Extending a lower bound as orbitals are added: 6 electrons in 6 orbitals of hydroxylamine with its N–H3 and N–H4 bonds stretched to 2.55 Å

Hydroxylamine (H₃NO, SMILES NO), with its N–H3 and N–H4 bonds stretched from 1.02 to 2.55 Å. Its heavy atoms lie in the xy plane. Bond lengths in Å: N–O 1.43. We keep 6 electrons in 6 localized RHF/cc-pVDZ orbitals, and freeze the other 12. Filled in the mean field: 1 = σ(N–O), 2 = p(N), 3 = s(H3) − s(H4). Empty: 4 = s(H3) + s(H4), 5 = pz(N), 6 = σ*(N–O).

Let a_p and b_p remove an up and a down electron from orbital p, and E_pq = a_p†a_q + b_p†b_q. Then H = Σ h_pq E_pq + ½ Σ (pq|rs) (E_pq E_rs − δ_qr E_ps) is defined by these rounded integrals, with h_pq = h_qp and (pq|rs) = (qp|rs) = (rs|pq). Any others are set to zero. That can drop small repulsion integrals, apart from their mean field, which we add to h. With that and the rounding, this H is only a model of the active space. Energies are in millihartree.
h11 = −3059, h22 = −2473, h33 = −1516, h44 = −1503, h55 = −2420, h66 = −2272, h12 = 24, h14 = −25, h16 = −234, h24 = −302, h35 = 350, h46 = 23
(11|11) = 777, (11|22) = 478, (11|33) = 212, (11|44) = 217, (11|55) = 496, (11|66) = 697, (22|22) = 611, (22|33) = 250, (22|44) = 264, (22|55) = 546, (22|66) = 529, (33|33) = 319, (33|44) = 342, (33|55) = 260, (33|66) = 221, (44|44) = 376, (44|55) = 266, (44|66) = 228, (55|55) = 600, (55|66) = 546, (66|66) = 700
(12|12) = 22, (15|15) = 18, (16|16) = 203, (23|23) = 20, (24|24) = 52, (25|25) = 28, (26|26) = 28, (34|34) = 188, (35|35) = 52, (45|45) = 33, (46|46) = 5, (56|56) = 31
(11|12) = −8, (11|14) = 18, (11|16) = −56, (11|24) = 90, (11|35) = −90, (11|46) = −13, (22|12) = −5, (22|14) = 6, (22|16) = 131, (22|24) = 122, (22|35) = −101, (33|14) = −6, (33|16) = 26, (33|24) = −24, (33|35) = 27, (44|14) = −7, (44|16) = 29, (44|24) = −28, (44|35) = 37, (55|12) = −5, (55|14) = 7, (55|16) = 109, (55|24) = 100, (55|35) = −113, (66|12) = −8, (66|14) = 16, (66|16) = 10, (66|24) = 106, (66|35) = −104, (66|46) = −7
(12|14) = 6, (12|26) = 23, (12|46) = 8, (13|15) = −5, (13|34) = −7, (13|56) = −6, (14|16) = −7, (14|26) = 7, (14|35) = −5, (15|34) = −5, (15|36) = −6, (15|56) = 18, (16|24) = 37, (16|35) = −32, (16|46) = 9, (23|34) = −55, (23|45) = −24, (24|35) = −45, (25|34) = −18, (26|46) = 9, (34|45) = 72, (36|56) = −8

We have numbered the empty orbitals roughly in order of falling occupation, from a preliminary diagonalization of the whole active space. We begin with orbitals 1 to 5, dropping every term of H that has another, and then bring back orbital 6. H, E₀, the operators and the sums over orbitals always refer to the orbitals kept so far.

E₀ is the lowest energy of this finite-basis H for 6 electrons with total spin 0. ⟨H⟩ is linear in the moments γ_pq = ⟨E_pq⟩ and Γ(pq|rs) = ⟨E_pq E_rs⟩ − δ_qr γ_ps, the spin-free one- and two-electron reduced density matrices (RDMs). As H is real, we can take the state to be real, with γ_pq = γ_qp and Γ(pq|rs) = Γ(rs|pq) = Γ(qp|sr). Minimizing ⟨H⟩ over all values of the moments that meet a chosen set of necessary conditions is a semidefinite program, and gives a lower bound (the variational 2-RDM method, or bootstrap).

Our operators are the excitations E_pq, the triplet excitations M_pq = √6 b_p†a_q, the singlet pairs S_pq = b_q a_p + b_p a_q, the triplet pairs T_pq = √6 a_q a_p, the hole pairs S† and T†, and c_p = √2 a_p and c†. The square roots only clear fractions. Averaging a state over all directions of its spin leaves γ and Γ unchanged, so we always do so, for trial states too. Then γ and Γ determine the averages of our operators' products. Normal ordering gives
⟨E_pq†E_rs⟩ = δ_pr γ_qs + Γ(qp|rs)
⟨M_pq†M_rs⟩ = 3δ_pr γ_qs − Γ(qp|rs) − 2Γ(qs|rp)
⟨S_pq†S_rs⟩ = Γ(pr|qs) + Γ(ps|qr)
⟨T_pq†T_rs⟩ = Γ(pr|qs) − Γ(ps|qr)
For holes, add 2δ_pq w_rs + 2δ_rs w_pq − δ_ps w_rq − δ_rq w_ps to each Γ(pq|rs), where w = δ − γ.

The N-representability conditions that we impose are:
- Sum rules, two for the number of electrons and one for the total spin: Σ γ_pp = 6, Σ_r Γ(pq|rr) = 5γ_pq and Σ_r Γ(pr|rq) = −γ_pq.
- Box bounds: 0 ≤ γ_pp ≤ 2, 0 ≤ Γ(pp|qq) ≤ 4, and any other γ is within ±1 and Γ within ±2.
- ⟨A†A⟩ ≥ 0 for each single operator A above.
- The square O†O has ⟨O†O⟩ ≥ 0 for every real combination O of the operators in a chosen basis, so that their moment matrix ⟨A†B⟩ is positive semidefinite. It has a block for each type of operator, and the constant 1 counts as type E. Complete blocks give the P (S, T), Q (S†, T†) and G (E, M) conditions.

This H is small enough to diagonalize, so we do that first. To make a trial state, we take the main kets of the exact lowest state, and optimize and round their amplitudes. This trial state, which we don't normalize, gives an upper bound. In its kets, pq creates the singlet pair a_p†b_q† + a_q†b_p†, and pp creates a_p†b_p†.
ψ = 50|11 23 45⟩ − 48|11 22 33⟩ + 31|11 24 33⟩ + 26|11 22 35⟩ + 19|11 25 34⟩ + 15|11 22 44⟩ + 15|11 33 44⟩ − 14|11 24 55⟩ + 13|11 22 55⟩ − 13|11 35 44⟩ − 13|11 44 55⟩ + 8|11 33 55⟩
Its energy is U ≈ −8948.031. The orbitals hold 2.00, 1.22, 1.24, 0.80 and 0.74 electrons. By the gap we mean U minus the lower bound, and by a gain or loss a rise or fall of the lower bound. We also solve with complete blocks beforehand, and use that bound and E₀ to judge our progress and decide when to stop.

We start with these operators in the basis:
Complete blocks: S, T
The bound is then −9468.

At each step we look for single operators or small groups that would rule out the current minimizer, and shortlist them, mainly by cheap estimates that use ψ. We try each candidate by solving again, and keep the one that raises the bound most per operator. Those that we show or work through are picked afterwards: the winner, and a sample that favours large gains and violations. Choices are made before rounding, and ties or very near ties are broken arbitrarily. Gains, losses and computed bounds follow from the rounded gaps, so a very small gain or loss shows as zero. Moments, matrix entries, weights and other diagnostics are each rounded from unrounded values, so they can disagree in the last digits, or show as zero when small. Numbers are computed in floating point unless they are called proved. Proved bounds are rounded outwards, and the windows between them come from the printed numbers. By the minimizer we mean the optimal moments, taken near their analytic centre if they aren't unique.

In tables, O combines the new operators, and perhaps some already in the basis, so that its square has a negative average at the minimizer.

Step 1, showing only what we keep:
step | gap | add | O | ⟨O†O⟩ | in ψ | gain
1 | 520 | M12, M14 | M14 − 0.9 M12 | −3.2 | 0 | 57

The dual solution is a certificate: it writes ⟨H⟩ as the bound plus nonnegative terms, such as weighted squares. A term's slack is its value in ψ, so the slacks add up to the gap and show where the bound, or ψ, falls short. In a tight certificate, an operator's square can therefore have a large weight only if the operator nearly annihilates ψ. A certificate's split into squares isn't unique, so squares that we quote in different places can come from different splits.

Step 2. The gap is 463. We try 22 candidates, and show 5.
Slack in each block or other part of the certificate, leaving out any that rounds to zero: single operators 71, S 137, T 255.
Terms with most slack, taking at most one from each block: the square of T34 − 0.85 T45 + 0.49 T23 − 0.47 T25 + … with weight 32 has 118; the square of T34† with weight 40 has 57.
The off-diagonal moments that lower the minimizer's energy most, relative to ψ, are Γ(11|35) = 1.44 (−0.57 in ψ; coefficient −180 in ⟨H⟩, counting every term with this moment), Γ(11|24) = −1.24 (−0.52 in ψ; coefficient 180 in ⟨H⟩), Γ(24|55) = −0.72 (−0.12 in ψ; coefficient 200 in ⟨H⟩) and Γ(23|43) = 0.78 (−0.08 in ψ; coefficient −110 in ⟨H⟩).
Gains from some candidates: M11 → 16; M13 and M15 → 35; M21 → 10; S23† and S34† → 20; S25† and S34† → 23.
A larger group can help where its members can't. So when progress is slow, we may also add many of a block's operators at once, and repeatedly drop those that the certificate needs least. Of the groups along the way that are small enough for one step (never over 14) and keep over 15% of the gain that the pruning starts with, we take the one that gains most per operator. Blocks that are hardly violated or lack fewer than four operators are left out. A dash means that the operators added gain too little to be worth pruning, or that pruning left no such group.
block | lowest eigenvalue if complete | missing operators | gain from all | group left by pruning | its gain | per operator
E | −5.3 | 26 | 455 | 1, E24, E33, E35, E44 | 239 | 48
M | −7.5 | 23 | 162 | M25, M33, M35, M43, M45 | 66 | 13
S† | −3.0 | 15 | 145 | S24†, S33†, S35†, S44† | 72 | 18
T† | −2.5 | 10 | 96 | T23†, T34†, T45† | 62 | 21
We keep the constant, E24, E33, E35 and E44.

Steps 3 to 8, showing only what we keep:
step | gap | add | O | ⟨O†O⟩ | in ψ | gain
3 | 223.5 | E53 | E33 + 0.9 E53 + 0.8 E35 + 0.5 E44 − 1.8 | −1.2 | 1.1 | 38.5
4 | 185.0 | E11 | E35 + 0.8 E11 + 0.5 E53 − 1.2 | −0.83 | 0.93 | 18.5
5 | 166.5 | E14 | E14 − 0.6 E44 + 0.5 E11 | −1.5 | 0.37 | 23.9
6 | 142.6 | E21 | E21 + 0.9 E33 − 0.5 E11 | −2.5 | 1.0 | 18.6
7 | 124.0 | E42 | E11 − 0.9 E44 + 0.8 E24 − 0.8 E33 + 0.7 E42 | −0.67 | 0.67 | 12.9
8 | 111.1 | S23†, S34† | S23† − S34† | −1.9 | 0.51 | 34.6

If a square averages to −v at the minimizer, forcing it up to zero should raise the bound by about kv²/2, where k is its stiffness. A new operator often gains more than that, since it allows other squares too. One extra solve gives the stiffness of every square: 1/k = gᵀ(∇²Φ)⁻¹g, where g is the gradient of that average with respect to the independent moments, and Φ = −μ Σ log det is the interior-point solver's barrier, summed over the blocks and scalar inequalities, at the central path's point with μ = gap/200.

Step 9. The gap is 76.5. We try 25 candidates, and show 8.
(a) The minimizer has γ35 = −0.07 (−0.28 in ψ; coefficient 700 in ⟨H⟩) and Γ(34|45) = −0.41 (−0.20 in ψ; coefficient 144 in ⟨H⟩). For A = S34†, B = S23† and C = S45†,
⟨A†A⟩ = 2 − γ33 − γ44 + Γ(33|44) + Γ(34|43) = 0.14
⟨A†B⟩ = −γ24 + Γ(23|34) + Γ(24|33) = 0.39, ⟨B†B⟩ = 2 − γ22 − γ33 + Γ(22|33) + Γ(23|32) = 1.04
⟨A†C⟩ = −γ35 + Γ(34|45) + Γ(35|44) = −0.42, ⟨B†C⟩ = Γ(24|35) + Γ(25|34) = 0.67, ⟨C†C⟩ = 2 − γ44 − γ55 + Γ(44|55) + Γ(45|54) = 1.63
So O = A − 0.5B + 0.4C has ⟨O†O⟩ = −0.33, against 0.031 in ψ.
Adding S45† would give the enlarged matrix the lowest eigenvalue −0.23, whose eigenvector's square has stiffness 610, which suggests a gain of 16. It gains 18.3.
(b) The minimizer has Γ(13|51) = 0.99 (0.28 in ψ; coefficient −10 in ⟨H⟩), γ35 = −0.07 (−0.28 in ψ; coefficient 700 in ⟨H⟩), γ33 = 1.35, γ55 = 0.55, Γ(13|31) = −1.35 and Γ(15|51) = −0.55. For O = E13 − E15,
⟨O†O⟩ = [γ33 + Γ(13|31)] + [γ55 + Γ(15|51)] − 2[γ35 + Γ(13|51)] = 0.00 + 0.00 − 1.84 = −1.84, against 0 in ψ.
Adding E13 and E15 would give eigenvalue −0.92 and stiffness 47, so we expect 20. They gain 9.3, though neither helps alone.
(c) The minimizer has Γ(12|33) = −0.85 (0.00 in ψ; coefficient 0 in ⟨H⟩), Γ(12|12) = −0.59 (0.00 in ψ; coefficient 22 in ⟨H⟩), γ11 = 2.00, γ22 = 1.26, Γ(12|21) = −1.26 and Γ(33|33) = 0.86. For O = E12 + 0.6 E21 + 0.5 E33,
⟨O†O⟩ = [γ22 + Γ(12|21)] + 0.36[γ11 + Γ(12|21)] + 0.25[γ33 + Γ(33|33)] + 1.2Γ(12|12) + 1.6Γ(12|33) = 0.00 + 0.27 + 0.55 − 0.71 − 1.36 = −1.25, against 0.74 in ψ.
Adding E12 would give eigenvalue −1.1 and stiffness 7.0, so we expect 4.2. It gains 9.6.
Gains from other candidates: E22 → 3.5; E55 → 3.5; M21 → 3.8; M32, M43 and M45 → 4.3; T13† and T15† → 9.2.
We keep S45†, which puts a singlet pair into s(H3) + s(H4) and pz(N).

Steps 10 to 16, showing only what we keep:
step | gap | add | O | ⟨O†O⟩ | in ψ | gain
10 | 58.2 | E12 | E12 + 0.7 E21 + 0.4 E33 | −1.3 | 0.68 | 10.1
11 | 48.1 | E22 | E14 − 0.8 E22 + 0.7 E33 | −0.50 | 0.27 | 4.5
12 | 43.6 | S25† | S34† − 0.5 S25† − 0.2 S23† | −0.12 | 0.021 | 4.6
13 | 39.0 | S24†, S33† | S33† − 0.7 S24† | −1.2 | 0.95 | 5.6
14 | 33.4 | S44† | S24† − S33† − 0.8 S44† | −1.1 | 0.35 | 5.8
15 | 27.56 | S35† | S33† − 0.6 S24† + 0.5 S35† + 0.5 S44† | −0.27 | 0.036 | 4.42
16 | 23.14 | S14† | S14† − 0.8 S33† | −1.4 | 0.17 | 2.20

With 23 operators added, the gap is 20.94. We stop here to keep the program small. We try removing each operator in turn, and drop M12, M14, S12, S14, T12, T13 and T15, which add little. The gap is then 21.38.

The sum-of-squares certificate for the conditions that we chose, rounded to rational numbers and verified in exact arithmetic, proves E₀ ≥ −8969.42.

With the trial state, we have proved −8969.42 ≤ E₀ ≤ −8948.03, a window of 21.39. Our earlier diagonalization gave E₀ ≈ −8948.51, so the lower bound is off by 20.91 and the upper by 0.48.

Now bring back orbital 6, σ*(N–O). That can lower E₀, so the last lower bound need not hold.

As before, we first diagonalize H, solve with complete blocks, and make a trial state:
ψ = 100|11 23 45⟩ − 94|11 22 33⟩ + 64|11 24 33⟩ + 52|11 22 35⟩ + 38|11 25 34⟩ + 31|11 33 44⟩ − 28|11 24 55⟩ + 27|11 22 44⟩ + 27|11 22 55⟩ − 26|11 35 44⟩ − 25|11 44 55⟩ + 14|11 33 55⟩ − 12|23 45 66⟩ + 11|22 33 66⟩ − 8|24 33 66⟩ − 6|22 35 66⟩ − 5|12 33 46⟩ − 5|12 36 45⟩ − 5|25 34 66⟩ + 4|24 55 66⟩ − 4|33 44 66⟩ + 3|12 46 55⟩ + 3|13 22 56⟩ + 3|14 23 56⟩ − 3|22 44 66⟩ − 3|22 55 66⟩ + 3|35 44 66⟩ + 3|44 55 66⟩ − 2|13 44 56⟩
Its energy is U ≈ −8976.599. The orbitals hold 1.97, 1.21, 1.25, 0.81, 0.74 and 0.03 electrons, each rounded separately.

With the basis that we have, the bound is −12223.

No operator in the basis acts on the new orbital yet. So for as long as box bounds account for over 30% of the gap, we try whole classes of operators that do, and keep the class that gains most per operator if it closes at least a fifth of the gap. The gap is 3246.
Terms with most slack: 206(2 − Γ(11|16)) has 408; 203(2 + Γ(16|16)) has 358; 168(2 + Γ(16|22)) has 339.
Off the diagonal, the energy is lowered most by Γ(16|22) = −2 (0.01 in ψ; coefficient 262 in ⟨H⟩), Γ(16|55) = −2 (0.01 in ψ; coefficient 218 in ⟨H⟩), γ16 = 0.80 (0.02 in ψ; coefficient −468 in ⟨H⟩) and Γ(16|16) = −2 (−0.23 in ψ; coefficient 203 in ⟨H⟩).
add | gain
E16, E26, E36, E46, E56 | 1857
E16, E26, E36, E46, E56, E61, E62, E63, E64, E65, E66 | 2947
E61, E62, E63, E64, E65 | 1357
M16, M26, M36, M46, M56 | 17
M16, M26, M36, M46, M56, M61, M62, M63, M64, M65, M66 | 820
M61, M62, M63, M64, M65 | 0
S16, S26, S36, S46, S56, S66 | 1708
S16†, S26†, S36†, S46†, S56†, S66† | 469
T16, T26, T36, T46, T56 | 72
T16†, T26†, T36†, T46†, T56† | 11
We keep E16, E26, E36, E46 and E56.

The gap is 1389.
Off the diagonal, the energy is lowered most by Γ(16|55) = −2 (0.01 in ψ; coefficient 218 in ⟨H⟩), Γ(16|16) = −2 (−0.23 in ψ; coefficient 203 in ⟨H⟩), Γ(24|66) = −0.52 (−0.01 in ψ; coefficient 212 in ⟨H⟩) and Γ(15|65) = −2 (0.00 in ψ; coefficient 36 in ⟨H⟩).
add | gain
E61, E62, E63, E64, E65 | 630
E61, E62, E63, E64, E65, E66 | 1090
M16, M26, M36, M46, M56 | 25
M16, M26, M36, M46, M56, M61, M62, M63, M64, M65, M66 | 846
M61, M62, M63, M64, M65 | 0
S16, S26, S36, S46, S56, S66 | 1247
S16†, S26†, S36†, S46†, S56†, S66† | 465
T16, T26, T36, T46, T56 | 26
T16†, T26†, T36†, T46†, T56† | 11
We keep S16, S26, S36, S46, S56 and S66.

The gap is 141.8.
Slack by part: box bounds 64, single operators 6, E 30, S 36, S† 1, T 5.
Terms with most slack: 18(2 + Γ(16|46)) has 36; 14(2 + Γ(14|26)) has 27; the square of S66 + 0.33 S11 − 0.25 S16 + 0.12 S55 + … with weight 149 has 25.
Off the diagonal, the energy is lowered most by Γ(16|16) = −0.51 (−0.23 in ψ; coefficient 203 in ⟨H⟩), γ35 = −0.36 (−0.29 in ψ; coefficient 700 in ⟨H⟩), Γ(24|55) = −0.31 (−0.12 in ψ; coefficient 200 in ⟨H⟩) and Γ(16|46) = −2 (0.00 in ψ; coefficient 18 in ⟨H⟩).
add | gain
E61, E62, E63, E64, E65 | 93.1
E61, E62, E63, E64, E65, E66 | 101.6
M16, M26, M36, M46, M56 | 0.0
M16, M26, M36, M46, M56, M61, M62, M63, M64, M65, M66 | 42.2
M61, M62, M63, M64, M65 | 0.0
S16†, S26†, S36†, S46†, S56†, S66† | 36.1
T16, T26, T36, T46, T56 | 1.8
T16†, T26†, T36†, T46†, T56† | 0.5
We keep E61, E62, E63, E64 and E65.

Steps 1 and 2, showing only what we keep:
step | gap | add | O | ⟨O†O⟩ | in ψ | gain
1 | 48.7 | E55 | E11 − E33 − 0.9 E55 | −0.20 | 0.12 | 8.5
2 | 40.2 | S12 | S46 + 0.2 S12 | −0.064 | 0.038 | 2.2

Step 3. The gap is 38.0. We try 29 candidates, and show 8.
Slack by part: single operators 2.8, E 14.9, S 14.9, S† 0.6, T 4.8.
Terms with most slack: the square of S66 + 0.47 S55 − 0.32 S46 + 0.27 S11 + … with weight 53 has 5; the square of E16 + 0.32 E22 − 0.3 E11 + 0.23 E55 + … with weight 229 has 4.4; the square of T35 − 0.35 T24 + 0.29 T14 with weight 8.6 has 4.2.
Off the diagonal, the energy is lowered most by Γ(24|55) = −0.29 (−0.12 in ψ; coefficient 200 in ⟨H⟩), Γ(23|54) = 0.70 (0.18 in ψ; coefficient −48 in ⟨H⟩) and γ16 = 0.07 (0.02 in ψ; coefficient −468 in ⟨H⟩).
add | lowest eigenvector of the enlarged matrix | eigenvalue −v | eigenvector's square in ψ | k | kv²/2 | gain
E13 | 0.8 E13 + 0.6 E36 − 0.3 E56 − 0.08 E65 + … | −0.065 | 0.019 | 1.1 | <0.1 | 0.4
E34 | 0.7 E34 − 0.5 E56 + 0.5 E36 + 0.05 E63 + … | −0.16 | 0.063 | 30 | 0.4 | 0.5
M16, M61 | M16 − 0.2 M61 | −0.090 | 0.024 | 840 | 3.4 | 3.4
S14 | 0.6 S46 + 0.5 S44 − 0.3 S14 − 0.3 S26 + … | −0.083 | 0.080 | 1.4 | <0.1 | 2.2
S11† | 0.8 S11† − 0.6 S33† − 0.08 S14† + 0.08 S44† + … | −0.83 | 0.19 | 0.76 | 0.3 | 0.7
S13† | 0.8 S13† + 0.4 S34† − 0.3 S45† + 0.2 S25† + … | −0.55 | 0.25 | 14 | 2.1 | 1.4
S15† | 0.8 S15† + 0.4 S34† + 0.3 S25† − 0.1 S45† + … | −0.19 | 0.12 | 48 | 0.9 | 1.2
T13 | 0.8 T45 − 0.5 T23 + 0.3 T34 + 0.2 T13 + … | −0.11 | 0.33 | 32 | 0.2 | 0.3
We keep S14, which takes a singlet pair from σ(N–O) and s(H3) + s(H4).

Step 4. The gap is 35.8. We try 30 candidates, and show 7.
add | eigenvector | −v | in ψ | k | kv²/2 | gain
E34, E51 | 0.8 E34 − 0.4 E51 − 0.3 E56 + 0.3 E36 + … | −0.47 | 0.28 | 14 | 1.5 | 1.4
E41 | 0.7 E46 − 0.5 E14 + 0.3 E16 − 0.2 E41 + … | −0.024 | 0.060 | 300 | 0.1 | 0.4
M16, M61 | M16 − 0.2 M61 | −0.084 | 0.023 | 780 | 2.8 | 2.8
S13† | 0.8 S13† + 0.4 S34† − 0.3 S45† + 0.2 S25† + … | −0.50 | 0.26 | 16 | 2.0 | 1.4
T12 | 0.9 T35 − 0.3 T24 + 0.3 T14 + 0.08 T12 | −0.020 | 0.41 | 2.3 | <0.1 | 0.0
T15 | 0.6 T45 − 0.5 T23 + 0.4 T34 + 0.2 T15 + … | −0.12 | 0.29 | 16 | 0.1 | 0.2
T14†, T35† | 0.8 T14† + 0.6 T35† | −0.56 | 0.23 | 19 | 3.0 | 1.9
We keep M16 and M61. To see why M16 and M61 go together, note that M16|23 45 66⟩ = −M61|11 23 45⟩. These kets have amplitudes −12 and 100 in ψ, so they cancel in M16 − 0.12 M61. Its square averages to 0.012 in ψ, against 0.10 for M16 alone. The new certificate has M61 in the square of M16 − 0.15 M61, with weight 73, and its cross terms with M61 supply 64 of the coefficient 203 of Γ(16|16) in ⟨H⟩.

Step 5. The gap is 33.0. We try 29 candidates, and show 10.
(a) The minimizer has Γ(15|34) = 0.80 (0.00 in ψ; coefficient −10 in ⟨H⟩). For A = S13† and B = S45†,
⟨A†A⟩ = 2 − γ11 − γ33 + Γ(11|33) + Γ(13|31) = 0.00
⟨A†B⟩ = Γ(14|35) + Γ(15|34) = 0.81, ⟨B†B⟩ = 2 − γ44 − γ55 + Γ(44|55) + Γ(45|54) = 1.34
So O = A − 0.5B has ⟨O†O⟩ = −0.48, against 0.37 in ψ.
Adding S13† would give eigenvalue −0.51 and stiffness 15, so we expect 2.0. It gains 1.6.
(b) The minimizer has Γ(15|34) = 0.80 (0.00 in ψ; coefficient −10 in ⟨H⟩). For A = M14, B = M53 and C = M55,
⟨A†A⟩ = 3γ44 − 2Γ(11|44) − Γ(14|41) = 0.07
⟨A†B⟩ = −Γ(14|35) − 2Γ(15|34) = −1.61, ⟨B†B⟩ = 3γ33 − 2Γ(33|55) − Γ(35|53) = 2.19
⟨A†C⟩ = −Γ(14|55) − 2Γ(15|54) = −0.65, ⟨B†C⟩ = 3γ35 − 3Γ(35|55) = −1.54, ⟨C†C⟩ = 3γ55 − 3Γ(55|55) = 1.74
So O = A + 0.7B + 0.5C has ⟨O†O⟩ = −2.4, against 0.57 in ψ.
Adding M14, M53 and M55 would give eigenvalue −1.4 and stiffness 3.3, so we expect 3.2. They gain 2.6, and separately they gain 0.2, 0.4 and 0.9.
(c) The minimizer has Γ(13|13) = 0.33 (0.00 in ψ; coefficient 0 in ⟨H⟩), γ11 = 1.95, γ33 = 1.24, Γ(11|11) = 1.95 and Γ(33|33) = 0.66. For O = S11† − 0.8 S33†,
⟨O†O⟩ = [4 − 4γ11 + 2Γ(11|11)] + 0.64[4 − 4γ33 + 2Γ(33|33)] − 3.2Γ(13|13) = 0.10 + 0.23 − 1.06 = −0.73, against 0.21 in ψ.
Adding S11† would give eigenvalue −0.50 and stiffness 0.92, so we expect 0.1. It gains 0.4.
Gains from other candidates: E15 and E43 → 2.2; E15, E43 and E45 → 2.2; M14, M33 and M53 → 2.6; S15† → 1.3; T13 → 0.2; T15 → 0.2; T14† and T35† → 1.8.
We keep S13†, which puts a singlet pair into σ(N–O) and s(H3) − s(H4). Since S13† puts an electron into the nearly full σ(N–O), it nearly annihilates ψ, and its square averages to only 0.016 there. The new certificate has S13† in the square of S13† − 0.13 S45† − 0.11 S34† + …, with weight 18, and its cross terms with S13† supply −4.6 of the coefficient −10 of Γ(15|34) in ⟨H⟩.

Step 6. The gap is 31.4. We try 30 candidates, and show 7.
(a) The minimizer has Γ(16|16) = −0.29 (−0.23 in ψ; coefficient 203 in ⟨H⟩) and Γ(15|56) = −0.14 (−0.05 in ψ; coefficient 36 in ⟨H⟩). For A = M16, B = M61 and C = M55,
⟨A†A⟩ = 3γ66 − 2Γ(11|66) − Γ(16|61) = 0.127
⟨A†B⟩ = −3Γ(16|16) = 0.86, ⟨B†B⟩ = 3γ11 − 2Γ(11|66) − Γ(16|61) = 5.85
⟨A†C⟩ = −2Γ(15|56) − Γ(16|55) = 0.24, ⟨B†C⟩ = −2Γ(15|56) − Γ(16|55) = 0.24, ⟨C†C⟩ = 3γ55 − 3Γ(55|55) = 1.64
So O = A − 0.14B − 0.1C has ⟨O†O⟩ = −0.024, against 0.017 in ψ.
Adding M55 would give eigenvalue −0.025 and stiffness 1500, so we expect 0.5. It gains 1.1.
(b) The minimizer has Γ(16|16) = −0.29 (−0.23 in ψ; coefficient 203 in ⟨H⟩) and Γ(14|26) = −0.09 (−0.04 in ψ; coefficient 14 in ⟨H⟩). For A = M16, B = M33, C = M42 and D = M61,
⟨A†A⟩ = 3γ66 − 2Γ(11|66) − Γ(16|61) = 0.127
⟨A†B⟩ = −2Γ(13|36) − Γ(16|33) = −0.26, ⟨B†B⟩ = 3γ33 − 3Γ(33|33) = 1.69
⟨A†C⟩ = −2Γ(14|26) − Γ(16|24) = 0.25, ⟨B†C⟩ = −2Γ(23|34) − Γ(24|33) = −0.17, ⟨C†C⟩ = 3γ22 − 2Γ(22|44) − Γ(24|42) = 1.72
⟨A†D⟩ = −3Γ(16|16) = 0.86, ⟨B†D⟩ = −2Γ(13|36) − Γ(16|33) = −0.26, ⟨C†D⟩ = −2Γ(12|46) − Γ(16|42) = 0.06, ⟨D†D⟩ = 3γ11 − 2Γ(11|66) − Γ(16|61) = 5.85
So O = A + 0.12B − 0.1C − 0.1D has ⟨O†O⟩ = −0.046, against 0.023 in ψ.
Adding M33 and M42 would give eigenvalue −0.054 and stiffness 460, so we expect 0.7. They gain 1.9, and separately they gain 0.9 and 0.7.
Gains from other candidates: E41 → 0.8; M66 → 0.1; S11† → 0.4; S22† → 1.0; T56 → 0.2.
We keep M55, which flips the spin in pz(N). The new certificate has M55 in the square of M16 − 0.14 M61 − 0.06 M55, with weight 87, and its cross terms with M55 supply 19 of the coefficient 36 of Γ(15|56) in ⟨H⟩.

Step 7. The gap is 30.3. We try 30 candidates, and show 9.
add | eigenvector | −v | in ψ | k | kv²/2 | gain
E13, E25 | 0.7 E13 + 0.7 E25 − 0.08 E65 − 0.06 E63 + … | −0.69 | 0.056 | 1.2 | 0.3 | 0.5
E34 | 0.7 E34 + 0.6 E36 − 0.5 E56 + … | −0.084 | 0.057 | 26 | 0.1 | 0.1
S22† | 0.7 S22† + 0.6 S33† + 0.1 S44† + 0.08 S24† + … | −0.35 | 0.14 | 10 | 0.6 | 1.0
E41 | 0.6 E46 − 0.5 E14 + 0.5 E16 − 0.2 E41 + … | −0.036 | 0.056 | 280 | 0.2 | 1.0
M12, M35 | 0.7 M12 − 0.6 M35 − 0.2 M55 − 0.04 M16 + … | −1.1 | 0.23 | 0.33 | 0.2 | 0.2
M42 | M16 − 0.1 M42 − 0.1 M61 − 0.05 M55 | −0.035 | 0.026 | 460 | 0.3 | 0.8
S11† | 0.7 S11† − 0.6 S33† − 0.2 S35† + 0.08 S24† + … | −0.46 | 0.10 | 1.3 | 0.1 | 0.4
S15† | 0.8 S15† + 0.5 S23† − 0.2 S45† − 0.1 S13† + … | −0.39 | 0.19 | 1.6 | 0.1 | 0.2
T14†, T35† | 0.7 T14† + 0.7 T35† | −0.47 | 0.24 | 19 | 2.1 | 1.4
We keep S22†, which puts a singlet pair into p(N).

Step 8. The gap is 29.25. We try 29 candidates, and show 12.
(a) The minimizer has Γ(14|26) = −0.11 (−0.04 in ψ; coefficient 14 in ⟨H⟩) and Γ(46|64) = −0.027 (−0.010 in ψ; coefficient 5 in ⟨H⟩). For A = E26, B = E46 and C = E41,
⟨A†A⟩ = γ66 + Γ(26|62) = 0.019
⟨A†B⟩ = Γ(26|64) = 0.012, ⟨B†B⟩ = γ66 + Γ(46|64) = 0.020
⟨A†C⟩ = Γ(14|26) = −0.107, ⟨B†C⟩ = γ16 + Γ(14|46) = 0.110, ⟨C†C⟩ = γ11 + Γ(14|41) = 1.21
So O = A − B + 0.2C has ⟨O†O⟩ = −0.023, against 0.035 in ψ.
Adding E41 would give eigenvalue −0.040 and stiffness 210, so we expect 0.17. It gains 1.00.
(b) The minimizer has Γ(13|15) = 0.41 (0.00 in ψ; coefficient −10 in ⟨H⟩). For A = S11†, B = S35† and C = S55†,
⟨A†A⟩ = 4 − 4γ11 + 2Γ(11|11) = 0.08
⟨A†B⟩ = 2Γ(13|15) = 0.83, ⟨B†B⟩ = 2 − γ33 − γ55 + Γ(33|55) + Γ(35|53) = 1.02
⟨A†C⟩ = 2Γ(15|15) = −0.26, ⟨B†C⟩ = −2γ35 + 2Γ(35|55) = 1.11, ⟨C†C⟩ = 4 − 4γ55 + 2Γ(55|55) = 1.35
So O = A − 0.8B + 0.6C has ⟨O†O⟩ = −1.5, against 0.14 in ψ.
Adding S11† and S55† would give eigenvalue −0.82 and stiffness 1.7, so we expect 0.57. They gain 3.07, and separately they gain 0.59 and 0.16.
(c) The minimizer has Γ(13|45) = −0.30 (0.00 in ψ; coefficient 0 in ⟨H⟩) and Γ(15|43) = 0.29 (0.00 in ψ; coefficient −10 in ⟨H⟩). For A = T14† and B = T35†,
⟨A†A⟩ = 6 − 3γ11 − 3γ44 + Γ(11|44) − Γ(14|41) = 0.04
⟨A†B⟩ = Γ(13|45) − Γ(15|43) = −0.59, ⟨B†B⟩ = 6 − 3γ33 − 3γ55 + Γ(33|55) − Γ(35|53) = 0.10
So O = A + 0.9B has ⟨O†O⟩ = −0.94, against 0.44 in ψ.
Adding T14† and T35† would give eigenvalue −0.52 and stiffness 21, so we expect 2.8. They gain 1.74.
Gains from other candidates: E13 → 0.38; M22 → 0.86; M24 and M35 → 0.23; M42 → 0.91; S11† → 0.59; S12† → 0.14; S15† → 0.27; S55† → 0.16; T56 → 0.27.
We keep S11† and S55†. Note that S35†|11 23 45⟩ = 0.5 S55†|11 24 33⟩ and S35†|11 25 34⟩ = 0.5 S55†|11 24 33⟩. In ψ, |11 23 45⟩, |11 25 34⟩ and |11 24 33⟩ have amplitudes 100, 38 and 64, so they cancel in S35† − 1.1 S55†. Its square averages to 0.27 in ψ, against 0.89 for S35† alone. The new certificate has S55† in the square of S11† + 0.91 S22† + 0.63 S55† − 0.35 S35† + …, with weight 4.1, and its cross terms with S55† supply 10 of the coefficient 28 of Γ(25|25) in ⟨H⟩.

Step 9. The gap is 26.18. We try 30 candidates.
Terms with most slack: the square of T35 − 0.29 T24 + 0.24 T14 with weight 10 has 5; the square of E16 − 0.69 E44 + 0.51 E24 + 1 + … with weight 55 has 3.1; the square of S46 − 0.15 S55 − 0.11 S14 − 0.11 S33 + … with weight 52 has 1.7.
Off the diagonal, the energy is lowered most by Γ(24|35) = 0.61 (0.34 in ψ; coefficient −90 in ⟨H⟩), Γ(24|55) = −0.24 (−0.12 in ψ; coefficient 200 in ⟨H⟩), Γ(23|54) = 0.59 (0.18 in ψ; coefficient −48 in ⟨H⟩) and Γ(22|24) = −0.52 (−0.47 in ψ; coefficient 244 in ⟨H⟩).
As a check, we then solve for each operator not yet in block M, with these gains: M11 → 0.02; M12 → 0.02; M13 → 0.00; M14 → 0.13; M15 → 0.00; M21 → 0.09; M22 → 1.24; M23 → 0.00; M24 → 0.01; M25 → 0.00; M26 → 0.00; M31 → 0.00; M32 → 0.00; M33 → 0.38; M34 → 0.00; M35 → 0.02; M36 → 0.00; M41 → 0.53; M42 → 0.76; M43 → 0.00; M44 → 0.20; M45 → 0.00; M46 → 0.04; M51 → 0.00; M52 → 0.00; M53 → 0.13; M54 → 0.00; M56 → 0.00; M62 → 0.00; M63 → 0.00; M64 → 0.09; M65 → 0.00; M66 → 0.01.
And for each not yet in block S†: S12† → 0.13; S15† → 0.32; S16† → 0.14; S26† → 0.02; S36† → 0.28; S46† → 0.17; S56† → 0.16; S66† → 0.71.
The best of these is also the best of our candidates. We keep M22, which flips the spin in p(N).

Step 10. The gap is 24.94. We try 29 candidates, and show 7.
add | eigenvector | −v | in ψ | k | kv²/2 | gain
E41 | 0.6 E46 + 0.5 E16 − 0.5 E26 − 0.2 E41 + … | −0.035 | 0.034 | 820 | 0.50 | 1.09
M12, M35 | 0.7 M12 − 0.6 M35 − 0.2 M55 − 0.06 M22 + … | −1.3 | 0.21 | 0.35 | 0.30 | 0.26
M35 | M16 + 0.1 M35 − 0.1 M61 − 0.04 M22 + … | −0.0067 | 0.010 | 310 | 0.01 | 0.02
S15† | 0.8 S15† + 0.5 S23† − 0.2 S45† − 0.09 S25† + … | −0.40 | 0.18 | 1.7 | 0.14 | 0.28
S56† | S13† − 0.1 S45† − 0.1 S56† − 0.04 S25† + … | −0.015 | 0.046 | 1100 | 0.12 | 0.20
S66† | 0.9 S11† + 0.3 S22† + 0.3 S55† + 0.1 S66† + … | −0.057 | 0.034 | 410 | 0.67 | 0.73
T14†, T35† | 0.8 T14† + 0.6 T35† | −0.47 | 0.22 | 21 | 2.3 | 1.43
We keep E41, which moves an electron from σ(N–O) to s(H3) + s(H4).

Step 11. The gap is 23.85. We try 48 candidates, and show 7.
add | eigenvector | −v | in ψ | k | kv²/2 | gain
E13, E25 | 0.7 E13 + 0.7 E25 − 0.09 E65 − 0.06 E63 + … | −0.70 | 0.056 | 1.4 | 0.34 | 0.34
M12, M24, M35 | 0.7 M12 − 0.6 M35 − 0.2 M24 − 0.2 M55 + … | −1.3 | 0.21 | 0.41 | 0.35 | 0.61
M12, M35 | 0.7 M12 − 0.6 M35 − 0.2 M55 − 0.06 M16 + … | −1.2 | 0.21 | 0.38 | 0.27 | 0.34
M12, M42 | 0.7 M12 + 0.6 M16 − 0.3 M42 + 0.2 M22 + … | −0.11 | 0.20 | 26 | 0.16 | 0.53
S66† | 0.9 S11† + 0.3 S22† + 0.3 S55† + 0.1 S66† + … | −0.055 | 0.041 | 350 | 0.53 | 0.65
T15 | 0.6 T23 + 0.5 T25 − 0.5 T34 − 0.3 T15 + … | −0.17 | 0.36 | 8.5 | 0.12 | 0.21
T14†, T35† | 0.8 T14† + 0.6 T35† | −0.46 | 0.23 | 22 | 2.3 | 1.41
We keep T14† and T35†. The new certificate has T35† in the square of T14† + 0.77 T35†, with weight 3.2, and its cross terms with T35† supply −5.0 of the coefficient −10 of Γ(15|43) in ⟨H⟩.

With 30 operators added, the gap is 22.44. We stop here to keep the program small. We try removing each operator in turn, and drop E36, E56, E63, E65, S14 and T14, which add little. The gap is then 22.71.

The sum-of-squares certificate for the conditions that we chose, rounded to rational numbers and verified in exact arithmetic, proves E₀ ≥ −8999.31. These are some of its main squares:
weight | operator | slack
365 | E16 + 0.35 E22 + 0.29 E55 − 0.74 + … | 1.5
259 | E33 + 0.95 E44 + 0.54 E55 − 3.04 + … | 1.3
107 | S34 + 0.54 S45 − 0.21 S23 − 0.09 S25 + … | 0.8
48 | E22 + 0.87 E55 + 0.41 E24 − 1.54 + … | 0.7
35 | S44 + 0.75 S33 + 0.71 S35 − 0.37 S24 + … | 0.2
Since E16 takes an electron from the nearly empty σ*(N–O), it nearly annihilates ψ, and its square averages to only 0.030 there.

With the trial state, we have proved −8999.31 ≤ E₀ ≤ −8976.59, a window of 22.72. Our earlier diagonalization gave E₀ ≈ −8977.96, so the lower bound is off by 21.35 and the upper by 1.37.

Here is a summary, with the gaps that complete blocks would leave, alone and with the T1 and T2 conditions (⟨O†O + OO†⟩ ≥ 0 for every cubic O):
orbitals | operators kept | gap | with P, Q and G | with T1 and T2 too
5 | 41 | 21.38 | 4.77 | 0.635
6 | 65 | 22.71 | 10.65 | 1.748